Power iteration with two-sided bounds for Rydberg atoms with blockade on a pentagonal bipyramid

The bonds ⟨ij⟩ are 1–2, 1–5, 1–6, 1–7, 2–3, 2–6, 2–7, 3–4, 3–6, 3–7, 4–5, 4–6, 4–7, 5–6, 5–7. Each atom is 0 or 1 (excited, at energy δ), and bonded atoms are never both excited. Each allowed flip has amplitude −g. Enclose the lowest eigenvalue E₀ for
  (a) g = 3 on sites 6, 7 and 2 elsewhere; δ = 2 on sites 6, 7 and −4 elsewhere
  (b) g = 1; δ = −3
  (c) g = 1; δ = −4
  (d) g = 2; δ = −3

Bounds are rounded outwards (lower ones down, upper ones up). Percentages come from the rounded numbers as printed.

(a) No off-diagonal element is positive, so by Perron–Frobenius some ground state is nonnegative and has every symmetry. Up to the site permutations (1 2 3 4 5), (6 7) and (1 2)(3 5), the amplitudes (with their weights) are ψ₁ on 0000000 (1), ψ₂ on 1000000 (5), ψ₃ on 0000010 (2), ψ₄ on 1010000 (5), ψ₅ on 0000011 (1). The weight w counts the configurations that share an amplitude. H is symmetric for the squared norm Σ wψ², and ⟨H⟩ = Σ wψ(Hψ)/Σ wψ². On the amplitudes, H acts as
  (Hψ)₁ = −10ψ₂ − 6ψ₃
  (Hψ)₂ = −2ψ₁ − 4ψ₂ − 4ψ₄
  (Hψ)₃ = −3ψ₁ + 2ψ₃ − 3ψ₅
  (Hψ)₄ = −4ψ₂ − 8ψ₄
  (Hψ)₅ = −6ψ₃ + 4ψ₅

For any positive ψ, E₀ lies between the least and the greatest ratio Hψ/ψ (Collatz–Wielandt), taken entry by entry. A well-chosen constant minus H amplifies the ground state. Apply 2 − H repeatedly, removing common factors. Each row gives valid bounds, rounded outwards, with the first entry that sets each, and the best are kept:
ψ | Hψ | least ratio | greatest ratio
(1, 1, 1, 1, 1) | (−16, −10, −4, −12, −2) | −16.0000 (ψ₁) | −2.0000 (ψ₅)
(9, 6, 3, 7, 2) | (−78, −70, −27, −80, −10) | −11.6667 (ψ₂) | −5.0000 (ψ₅)
(96, 82, 33, 94, 14) | (−1018, −896, −264, −1080, −142) | −11.4894 (ψ₄) | −8.0000 (ψ₃)
(605, 530, 165, 634, 85) | (−6290, −5866, −1740, −7192, −650) | −11.3439 (ψ₄) | −7.6470 (ψ₅)
The last ψ has ⟨H⟩ = −42778440/3841980 ≤ −11.1344.

Hence −11.3439 ≤ E₀ ≤ −11.1344, a gap of 6.7% of the trial energy's depth below the best unsymmetrized configuration (at −8). Numerically (uncertified) E₀ ≈ −11.1510, so the lower bound has 92% of the slack.

(b) Now
  (Hψ)₁ = −5ψ₂ − 2ψ₃
  (Hψ)₂ = −ψ₁ − 3ψ₂ − 2ψ₄
  (Hψ)₃ = −ψ₁ − 3ψ₃ − ψ₅
  (Hψ)₄ = −2ψ₂ − 6ψ₄
  (Hψ)₅ = −2ψ₃ − 6ψ₅

Apply −1 − H repeatedly:
ψ | Hψ | least ratio | greatest ratio
(1, 1, 1, 1, 1) | (−7, −6, −5, −8, −8) | −8.0000 (ψ₄) | −5.0000 (ψ₃)
(6, 5, 4, 7, 7) | (−33, −35, −25, −52, −50) | −7.4286 (ψ₄) | −5.5000 (ψ₁)
(27, 30, 21, 45, 43) | (−192, −207, −133, −330, −300) | −7.3334 (ψ₄) | −6.3333 (ψ₃)
(165, 177, 112, 285, 257) | (−1109, −1266, −758, −2064, −1766) | −7.2422 (ψ₄) | −6.7212 (ψ₁)
The last ψ has ⟨H⟩ = −4868249/681132 ≤ −7.1472.

Hence −7.2422 ≤ E₀ ≤ −7.1472, a gap of 8.3% of the trial energy's depth below the best unsymmetrized configuration (at −6). Numerically E₀ ≈ −7.1786, so the lower bound has 67% of the slack.

(c) Now
  (Hψ)₁ = −5ψ₂ − 2ψ₃
  (Hψ)₂ = −ψ₁ − 4ψ₂ − 2ψ₄
  (Hψ)₃ = −ψ₁ − 4ψ₃ − ψ₅
  (Hψ)₄ = −2ψ₂ − 8ψ₄
  (Hψ)₅ = −2ψ₃ − 8ψ₅

Apply −2 − H repeatedly:
ψ | Hψ | least ratio | greatest ratio
(1, 1, 1, 1, 1) | (−7, −7, −6, −10, −10) | −10.0000 (ψ₄) | −6.0000 (ψ₃)
(5, 5, 4, 8, 8) | (−33, −41, −29, −74, −72) | −9.2500 (ψ₄) | −6.6000 (ψ₁)
(23, 31, 21, 58, 56) | (−197, −263, −163, −526, −490) | −9.0690 (ψ₄) | −7.7619 (ψ₃)
(151, 201, 121, 410, 378) | (−1247, −1775, −1013, −3682, −3266) | −8.9805 (ψ₄) | −8.2582 (ψ₁)
The last ψ has ⟨H⟩ = −10999966/1237472 ≤ −8.8890.

Hence −8.9805 ≤ E₀ ≤ −8.8890, a gap of 10% of the trial energy's depth below the best unsymmetrized configuration (at −8). Numerically E₀ ≈ −8.9265, so the lower bound has 59% of the slack.

(d) Now
  (Hψ)₁ = −10ψ₂ − 4ψ₃
  (Hψ)₂ = −2ψ₁ − 3ψ₂ − 4ψ₄
  (Hψ)₃ = −2ψ₁ − 3ψ₃ − 2ψ₅
  (Hψ)₄ = −4ψ₂ − 6ψ₄
  (Hψ)₅ = −4ψ₃ − 6ψ₅

Apply 4 − H repeatedly:
ψ | Hψ | least ratio | greatest ratio
(1, 1, 1, 1, 1) | (−14, −9, −7, −10, −10) | −14.0000 (ψ₁) | −7.0000 (ψ₃)
(18, 13, 11, 14, 14) | (−174, −131, −97, −136, −128) | −10.0770 (ψ₂) | −8.8181 (ψ₃)
(246, 183, 141, 192, 184) | (−2394, −1809, −1283, −1884, −1668) | −9.8853 (ψ₂) | −9.0652 (ψ₅)
The last ψ has ⟨H⟩ = −4721517/485899 ≤ −9.7170.

Hence −9.8853 ≤ E₀ ≤ −9.7170, a gap of 4.5% of the trial energy's depth below the best unsymmetrized configuration (at −6). Numerically E₀ ≈ −9.7543, so the lower bound has 78% of the slack.